Random springs in a harmonic square lattice with diagonals: the zero-point energy

Atoms of mass 1 on the infinite square lattice with diagonals (both diagonals of every square are bonds) have one displacement x each. A site has 4 side bonds and 4 diagonal bonds. A bond costs ½K(x_i − x_j)², with K = 2 (side) and 1 (diagonal). Independently, with probability 1/4, each diagonal bond has its stiffness multiplied by 1/9.
Bound the quantum ground-state energy per atom, e, with ħ = 1.

Bounds and ranges, including those in percent, are rounded outwards (lower ends down, upper ends up). Gaps and other percentages come from the printed bounds.

Let ξ = 1 or 1/9 be the factor on a diagonal bond's stiffness, so that ξ_k = ⟨ξᵏ⟩ = 7/9, 61/81, 547/729, 4921/6561. With D the force-constant matrix in mass-weighted coordinates, e = ½ tr √D per atom. This is 1.68408 to 1.68411 if every ξ = 1, and 1.39634 to 1.39638 if every ξ = 1/9. It is jointly concave in the ξ's and, as a trace norm, jointly convex in their square roots. By Jensen's inequality, the uniform crystal with ξ = 7/9 gives e ≤ 1.6180, and that with ξ = 25/36 = ⟨√ξ⟩² gives e ≥ 1.5922. Raising one ξ lowers D^(−1/2), and with it the slope of e in any other, so e is also concave in the probability. Two pure domains thus give e ≥ 3/4 × 1.68408 + 1/4 × 1.39634 ≥ 1.6121.

At most μ₀ = 1 mode per atom can have ω > 0. The moments μ_k = tr Dᵏ per atom are sums over closed walks on the springs. Staying on one has the weight K(1/m_i + 1/m_j), and stepping to another at the same atom ±K/m. Using one diagonal bond j times brings a factor ξ_j:
μ₁ = 8 + 4ξ₁ = 100/9
μ₂ = 80 + 64ξ₁ + 8ξ₂ + 12ξ₁² = 11588/81
μ₃ = 896 + 864ξ₁ + 192ξ₂ + 288ξ₁² + 16ξ₃ + 72ξ₁ξ₂ + 24ξ₁³ = 1423216/729
μ₄ = 10816 + 11264ξ₁ + 3328ξ₂ + 4928ξ₁² + 512ξ₃ + 2304ξ₁ξ₂ + 768ξ₁³ + 32ξ₄ + 192ξ₁ξ₃ + 108ξ₂² + 312ξ₁²ξ₂ + 32ξ₁⁴ ≈ 27510.50

Now 2e sums ω over the modes, and μ_k sums ω²ᵏ. By Hölder's inequality, e ≤ ½√(μ₀μ₁) ≤ 1.6667 and e ≥ ½√(μ₁³/μ₂) ≥ 1.5482. Polynomials that are nonnegative for ω ≥ 0 and have no odd power beyond ω, summed over the modes, do better:
(ω − 2)²(ω − 4)²(ω² + 12ω + 44) = ω⁶ − 48ω⁴ + 1200ω² − 3456ω + 2816 ≥ 0, so 6912e ≤ 2816μ₀ + 1200μ₁ − 48μ₂ + μ₃, or e ≤ 1.6254.
ω(ω − 3)²(ω − 4)²(61ω³ + 854ω² + 4309ω + 8232) = 61ω⁸ − 3194ω⁶ + 64621ω⁴ − 762480ω² + 1185408ω ≥ 0, so 2370816e ≥ 762480μ₁ − 64621μ₂ + 3194μ₃ − 61μ₄, or e ≥ 1.5963.

Such polynomials with n double roots need the moments up to μ_2n, and the best roots are Gauss nodes. The moments are exact, from an expansion in the fluctuations of ξ with the listed number of terms.
n | μ_2n/μ_(2n−1) | terms | e ≥ | e ≤ | gap/upper bound | seconds from n − 1 to n
2 | 14.1 | 155 | 1.5997 | 1.6233 | 1.5% | 0.003
3 | 14.6 | 1347 | 1.6096 | 1.6181 | 0.53% | 0.01
4 | 14.9 | 11392 | 1.6127 | 1.6168 | 0.25% | 0.06
5 | 15.1 | 93776 | 1.61404 | 1.61622 | 0.13% | 0.6
6 | 15.2 | 757712 | 1.61467 | 1.61600 | 0.082% | 6
In all, 1.61467 ≤ e ≤ 1.61600.

The random mixture lies 0.15% to 0.24% above two pure domains. At other probabilities, with n = 5 or the domains for the lower bound:
probability | μ₁ | μ₂ | e ≥ | e ≤ | excess over domains
0.1 | 524/45 | 155.48 | 1.65549 | 1.65751 | 0.009% to 0.134%
0.5 | 92/9 | 9988/81 | 1.54312 | 1.54561 | 0.1% to 0.4%
0.75 | 28/3 | 2828/27 | 1.46980 | 1.47263 | 0.1% to 0.3%
0.9 | 8.8 | 21188/225 | 1.42511 (domains) | 1.42767 | at most 0.18%